Stability against breakup of charges (−1, −1, −1, −1, +4) of masses (5, 3, 3, 3, 1) in a plane

Five point charges move in a continuous plane, with H = Σ pᵢ²/2mᵢ + Σᵢ<ⱼ qᵢqⱼ/rᵢⱼ and ħ = 1. Particles 1 to 5 have charges −1, −1, −1, −1, +4 and masses 5, 3, 3, 3, 1. E is the bottom of the spectrum, at zero total momentum. No exclusion principle is imposed, as if identical particles were bosons or all had different internal states. Labels such as 15 name groups of particles. Is there a bound state, and by how much?

All bounds are rounded outwards (lower ones down, upper ones up). Percentages come from the printed numbers and, except the first trial function's, are rounded down.

By the HVZ theorem the continuum starts at the lowest breakup into two fragments. A trial energy proves binding only against lower bounds on those. A fragment with no attraction counts as 0, and a pair with attraction −g/r and ν = 1/mᵢ + 1/mⱼ has −2g²/ν. Triples are bounded below by a verified local energy (Barta) or by their pairs, and quadruples by a splitting into triples. Upper bounds come from Gaussians or from their own breakups. Rounded outwards:
15: g = 4, ν = 1.2, energy [−26.667, −26.666]
25, 35, 45: g = 4, ν = 4/3, energy −24
125, 135, 145: [−49.078, −48.921], at least 83% below its pair 15
235, 245, 345: [−45.716, −45.541], at least 89% below its pair 25
1235, 1245, 1345: [−67.730, −64.493]
2345: [−63.904, −61.068]

The breakups, up to symmetry, are:
fragments | their charges | energy
1235 + 4 | +1, −1 | [−67.730, −64.493]
2345 + 1 | +1, −1 | [−63.904, −61.068]
125 + 34 | +2, −2 | [−49.078, −48.921]
235 + 14 | +2, −2 | [−45.716, −45.541]
234 + 15 | −3, +3 | [−26.667, −26.666]
123 + 45 | −3, +3 | −24
1234 + 5 | −4, +4 | 0
The lowest is 1235 + 4. If the lowest breakup has oppositely charged fragments, their 1/r tail binds them. Here every breakup is of that type. So the system is bound whatever a trial function gives.

A first trial function is exp(−Σ aᵢⱼrᵢⱼ²), with a₁₅ = 12, a₂₅ = a₃₅ = a₄₅ = 6.8 and the rest zero. Its kinetic energy is Σaν ≈ (12 × 1.2 + 3 × 6.8 × 4/3) ≈ 41.6. Each ⟨1/r⟩ is √(2π/Ω), where Ω is the pair's resistance in a network of conductances aᵢⱼ: Ω₁₂ = Ω₁₃ = Ω₁₄ = 0.2304, Ω₁₅ = 0.08333, Ω₂₃ = Ω₂₄ = Ω₃₄ = 0.2941, Ω₂₅ = Ω₃₅ = Ω₄₅ = 0.1471. The potential energy is 3 × 5.222 − 4 × 8.683 + 3 × 4.622 − 12 × 6.536 ≈ −83.6. The total, about −42.0, is 38% short of −67.730.

Sums of such Gaussians, symmetrized and with every aᵢⱼ locally optimized as a random search adds terms, under a growing cap on their widths, give in ball arithmetic the upper bounds U. Margins are relative, and rounded down.
Gaussians | U | margin below −67.730 | below −64.493 (no proof) | seconds
1 | −60.3 | −11.0% | −6.51% | 0.03
4 | −70.9 | 4.68% | 9.93% | 0.2
12 | −73.0 | 7.78% | 13.1% | 0.9
35 | −73.401 | 8.37% | 13.8% | 2.7
100 | −73.447 | 8.44% | 13.8% | 9.1
300 | −73.452 | 8.44% | 13.8% | 54

U first passes −67.730 with four Gaussians. The system is bound, by at least 5.72. A separate splitting of H into triples gives E ≥ −82.57, so the binding energy is at most 18.1.

In the last trial state (⟨1/r⟩ is rounded so as to raise the energy, and ⟨r⟩ is uncertified):
pairs | qᵢqⱼ | ⟨1/r⟩ | ⟨r⟩ | ⟨r⟩ of the pair alone
12, 13, 14 | +1 | 8.3286 | 0.196 | –
15 | −4 | 13.837 | 0.140 | 0.150
23, 24, 34 | +1 | 7.2946 | 0.224 | –
25, 35, 45 | −4 | 11.535 | 0.172 | 0.167